Stretching zero-point energy of sarcosine

Consider the 7 bonds to hydrogen of sarcosine (SMILES CNCC(=O)O), with the dihedrals C–C–N–C near 75°, O(terminal)–C–C–N near 10° and O–C–O–H near 0°, leaving out all other motion: 1 is N–H (1.019 Å, a = 2.17 Å⁻¹); 2 is C–H (1.103 Å, a = 1.95 Å⁻¹); 3 is C–H (1.101 Å, a = 1.94 Å⁻¹); 4 is C–H (1.110 Å, a = 1.98 Å⁻¹); 5 is C–H (1.103 Å, a = 1.94 Å⁻¹); 6 is C–H (1.106 Å, a = 1.96 Å⁻¹); 7 is O–H (0.973 Å, a = 2.33 Å⁻¹). With Δrᵢ a bond's extension and aᵢ its Morse parameter, let xᵢ = aᵢΔrᵢ ∈ ℝ, pᵢ = −i∂/∂xᵢ and yᵢ = 1 − exp(−xᵢ). Wilson's kinetic matrix and B3LYP/def2-SVP force constants, rounded and without couplings under 0.4%, give symmetric matrices g and f. In cm⁻¹, H = p·gp + y·fy, with

p·gp = 84.4p₁² + 68.9p₂² + 68.2(p₃² + p₅²) + 71.1p₄² + 69.7p₆² + 96.5p₇² − 3.1p₂p₃ − 3.3(p₂p₄ + p₃p₄) − 2.8p₅p₆,
y·fy = 37200y₁² + 34300y₂² + 35400y₃² + 31700y₄² + 35000y₅² + 33300y₆² + 36500y₇² + 320y₂y₃ + 610y₂y₄ + 550y₃y₄ + 430y₅y₆.

Bound its lowest eigenvalue E. All claims are about this model, not about experiment.

Bounds, including any figure marked "at least", are rounded outwards (lower ones down, upper ones up); within lower bounds, ε and d·η/2 are rounded up, and the bonds' energies down. The percentages below come from the printed numbers.

Uncoupled, each bond would be a Morse oscillator with energy √(gᵢᵢfᵢᵢ) − gᵢᵢ/4, in all 1750.8142 + 1520.0681 + 1536.7454 + 1483.5144 + 1527.9419 + 1506.0611 + 1852.6408 = 11177.7859. Since |2gᵢⱼpᵢpⱼ| ≤ ε(gᵢᵢpᵢ² + gⱼⱼpⱼ²) for ε = |gᵢⱼ|/√(gᵢᵢgⱼⱼ), and likewise for f, paying for the cross terms leaves the shares (1, 0.953, 0.953, 0.952, 0.979, 0.979, 1) of the gᵢᵢ and (1, 0.985, 0.986, 0.981, 0.993, 0.993, 1) of the fᵢᵢ. So E ≥ 1750.81 + 1473.01 + 1489.93 + 1433.91 + 1506.63 + 1485.06 + 1852.64 = 10991.99, and with one quantum in bond 4 the next level is at least 13758.28.

Completing a square with any vector field F(x) gives p·gp ≥ div F − F·g⁻¹F. Take F = N(y − η) for a matrix N with diagonal d, so that div F = Σdᵢ(1 − yᵢ), and put η = f⁻¹d/2. What remains is a quadratic form, and

E ≥ tr N − d·η/2 whenever f − Nᵀg⁻¹N ⪰ 0.

For N = diag(1771.9, 1511.7, 1527.3, 1477.8, 1534.1, 1512.6, 1876.7) that matrix has the pivots 0.597, 1100, 807, 5.22, 478, 0.596, 2.56, and E ≥ 11212.1 − 128.62. The choice N = √(gf) makes the matrix vanish. Its trace is half the sum of the harmonic frequencies 2987.3, 3037.8, 3071.2, 3098.6, 3124.0, 3543.8, 3753.5, which before their rounding is at least 11308.171. It has d = (1771.91, 1536.94, 1553.46, 1500.88, 1544.86, 1523.35, 1876.77) and η = (0.0238, 0.0221, 0.0217, 0.0233, 0.0219, 0.0227, 0.0257), whose unrounded values give d·η/2 ≤ 130.749.

From above, take the product of exp(−bᵢ(1 − mᵢ)xᵢ + bᵢyᵢ), with b = (20.99, 22.31, 22.78, 21.12, 22.65, 21.86, 19.45) and means ⟨y⟩ = m = (0.0238, 0.0221, 0.0217, 0.0233, 0.0219, 0.0227, 0.0257). Its energy is 5523.88 (kinetic) + 5524.17 (variances) + 130.72 (m·fm). Ritz's method multiplies it by polynomials in y. Each distance below is to the best opposite bound, 11177.434026 or 11177.434028, relative to the anharmonic correction 130.749.

method | bound | distance | time
N diagonal | ≥ 11083.48 | 72% | 30 ms
N on bonds that meet (15 entries) | ≥ 11177.422 | 0.0092% | 20 ms
N full (49 entries) | ≥ 11177.422 | 0.0092% | 8 ms
degree 0 (1 function) | ≤ 11178.8 | 1.0% | 30 ms
degree 2 (36 functions) | ≤ 11177.455 | 0.016% | 40 ms
degree 4 (330 functions) | ≤ 11177.434064 | 2.9×10⁻⁵% | 60 ms
degree 6 (1716 functions) | ≤ 11177.434028 | 1.5×10⁻⁶% | 90 ms

Temple's inequality, with the variance 0.002384 at degree 6 and the next level's bound 13758.28, gives E ≥ 11177.434026. That beats the full N. So 11177.434026 ≤ E ≤ 11177.434028 for sarcosine, and the uncoupled value is too high by at least 0.35.

Forcing some entries of N to zero, and maximizing its trace again, shows what the 5 kinds of pair with the largest |NᵢⱼNⱼᵢ| are worth; the loss is the fall in the lower bound. Couplings are relative to the geometric mean of the diagonal, and the correlation of the y's is the Ritz state's.

pairs | bonds | in g | in f | correlation | loss
(2,3) | C–H, C–H | −0.023 | 0.005 | −0.013 | 28
(3,4) | C–H, C–H | −0.024 | 0.008 | −0.016 | 23
(2,4) | C–H, C–H | −0.024 | 0.009 | −0.016 | 21
(5,6) | C–H, C–H | −0.020 | 0.006 | −0.013 | 21
(1,2) | N–H, C–H | 0 | 0 | 0.000 | <0.3

For other masses, recalculate the full N, and the Ritz value at degree 6 with b and m adapted to the new g. A deuteron on bond 1 makes g₁₁ = 45.05 and 10709.897 ≤ E ≤ 10709.908. A deuteron on bond 2 makes g₂₂ = 37.12 and 10776.049 ≤ E ≤ 10776.061. A deuteron on bond 3 makes g₃₃ = 36.75 and 10771.696 ≤ E ≤ 10771.709. A deuteron on bond 4 makes g₄₄ = 38.34 and 10786.323 ≤ E ≤ 10786.335. A deuteron on bond 5 makes g₅₅ = 36.75 and 10774.263 ≤ E ≤ 10774.275. A deuteron on bond 6 makes g₆₆ = 37.6 and 10780.767 ≤ E ≤ 10780.779. A deuteron on bond 7 makes g₇₇ = 51.13 and 10678.106 ≤ E ≤ 10678.117. In this model deuterium therefore prefers bond 7 (O–H), by at least 31 cm⁻¹.

Gaps and ratios use the printed bounds unless stated. Intermediate decimals and uncertified values are each rounded from full precision. The final lower bound is from Temple's inequality.